Critical couplings of the well 1/(1 + r³), from Birman–Schwinger traces

In the continuum in three dimensions, H = −∇² − g v(r) (ħ = 1, mass ½), with v(r) = 1/(1 + r³). Bound states with ℓ = 3 appear at couplings g₁ < g₂ < …. Bound the first two from the sums Tₙ = Σⱼ gⱼ⁻ⁿ, then repeat for ℓ = 4 and for ℓ = 5.

Bounds are rounded outwards (lower ones down, upper ones up). Percentages come from the printed numbers.

At zero energy the radial function is r³f, with f″ + 8f′/r = −g v f and f(0) = 1. It decays when the Jost function D(g) = f(∞) vanishes. Expanding f = Σ(−g)ⁿfₙ gives f₀ = 1 and fₙ₊₁(r) = ∫₀^r s v(s) [1 − (s/r)⁷] fₙ(s) ds/7, and these nested integrals were enclosed with piecewise Taylor polynomials in 3.6 s. With D = Σ(−g)ⁿdₙ:

d₁ = ∫ r v dr/7 ≈ 0.1727428
d₂ ≈ 0.01376004, d₃ ≈ 0.0006776502, d₄ ≈ 0.00002332614, d₅ ≈ 6.012498×10⁻⁷, d₆ ≈ 1.213558×10⁻⁸

Decimals are shown rounded, and later steps use unrounded values. D is the determinant Π(1 − g/gⱼ) of a positive kernel, so T₁ = d₁, T₂ = d₁T₁ − 2d₂, and so on by Newton's identities:

T₂ ≈ 0.02984007378 − 0.02752007631 ≈ 0.002319997
T₃ ≈ 0.00040076285 − 0.00237694747 + 0.00203295067 ≈ 0.00005676605
T₄ ≈ 9.805926×10⁻⁶ − 0.000031923254 + 0.000117059195 − 0.000093304559 ≈ 1.637308×10⁻⁶
T₅ ≈ 5.070358×10⁻⁸, T₆ ≈ 1.628279×10⁻⁹

Positivity means Tₙ^(−1/n) < g₁ < Tₙ₋₁/Tₙ. By Bonferroni's inequalities, the first zero of D cut off at order n is a lower bound for odd n and an upper one for even n. A validated node count gives 29.571 < g₁ < 29.572, and brackets give each printed bound's relative error, from the middle of that interval.

n | Tₙ^(−1/n) | Tₙ₋₁/Tₙ | zero at order n
1 | 5.7 (81%) | none | 5.7 (81%)
2 | 20.7 (30%) | 74.5 (152%) | none
3 | 26.0 (12%) | 40.9 (38%) | 9.7 (67%)
4 | 27.9 (5.7%) | 34.7 (17%) | none
5 | 28.77 (2.7%) | 32.3 (9.2%) | 13.8 (53%)
6 | 29.15 (1.4%) | 31.2 (5.5%) | none

Four traces also define a 2×2 Ritz problem, (T₁ − gT₂)(T₃ − gT₄) = (T₂ − gT₃)², or g² − 262.3134g + 7677.542 = 0. Its roots G₁ ≈ 33.563 and G₂ ≈ 228.75 give g₁ ≤ 33.6, 1.3 times closer than T₃/T₄, and g₂ ≤ 229. Taking G₂⁻⁴ ≈ 3.65×10⁻¹⁰ out of T₄ raises that trace's bound from 27.9555 to g₁ ≥ 27.9570, which removes 0.093% of its error. Taking G₁⁻⁴ ≈ 7.8806×10⁻⁷ out of T₄ gives g₂ ≥ 32.9, which is 28% below the node count's g₂ ≈ 45.399.

For ℓ = 4, the kernel is [1 − (s/r)⁹]/9:
d₁ = ∫ r v dr/9 ≈ 0.1343555
d₂ ≈ 0.008477193, d₃ ≈ 0.0003360044, d₄ ≈ 9.440330×10⁻⁶
T₂ ≈ 0.018051403 − 0.016954386 ≈ 0.001097017
T₃ ≈ 0.00014739029 − 0.00113895755 + 0.00100801333 ≈ 0.00001644607
T₄ ≈ 2.2096197×10⁻⁶ − 9.2996251×10⁻⁶ + 0.0000451440478 − 0.0000377613184 ≈ 2.927240×10⁻⁷
Then g² − 420.2846g + 19865.17 = 0, so 42.9 ≤ g₁ ≤ 54.3 and, from T₄, 48.7 ≤ g₂ ≤ 367.

For ℓ = 5, the kernel is [1 − (s/r)¹¹]/11:
d₁ = ∫ r v dr/11 ≈ 0.1099272
d₂ ≈ 0.005740798, d₃ ≈ 0.0001903121, d₄ ≈ 4.514500×10⁻⁶
T₂ ≈ 0.0120839968 − 0.0114815957 ≈ 0.0006024011
T₃ ≈ 0.000066220288 − 0.000631070030 + 0.000570936403 ≈ 6.086661×10⁻⁶
T₄ ≈ 6.6908979×10⁻⁷ − 3.45826300×10⁻⁶ + 0.00002092048656 − 0.00001805799966 ≈ 7.331369×10⁻⁸
Then g² − 617.2094g + 43025.30 = 0, so 60.7 ≤ g₁ ≤ 80.2 and, from T₄, 67.2 ≤ g₂ ≤ 538.

In these two cases node counts give g₁ ≈ 46.569 and 67.349, and g₂ ≈ 66.167 and 90.720, so g₂/g₁ goes from 1.54 to 1.42 and 1.35. Bargmann's 1/T₁ now falls short of g₁ by 84% and 86%, and T₂^(−1/2) by 35% and 40%. These intervals don't order the second ℓ = 3 level and the first ℓ = 5 level, which the node count puts at g ≈ 45.399 and 67.349.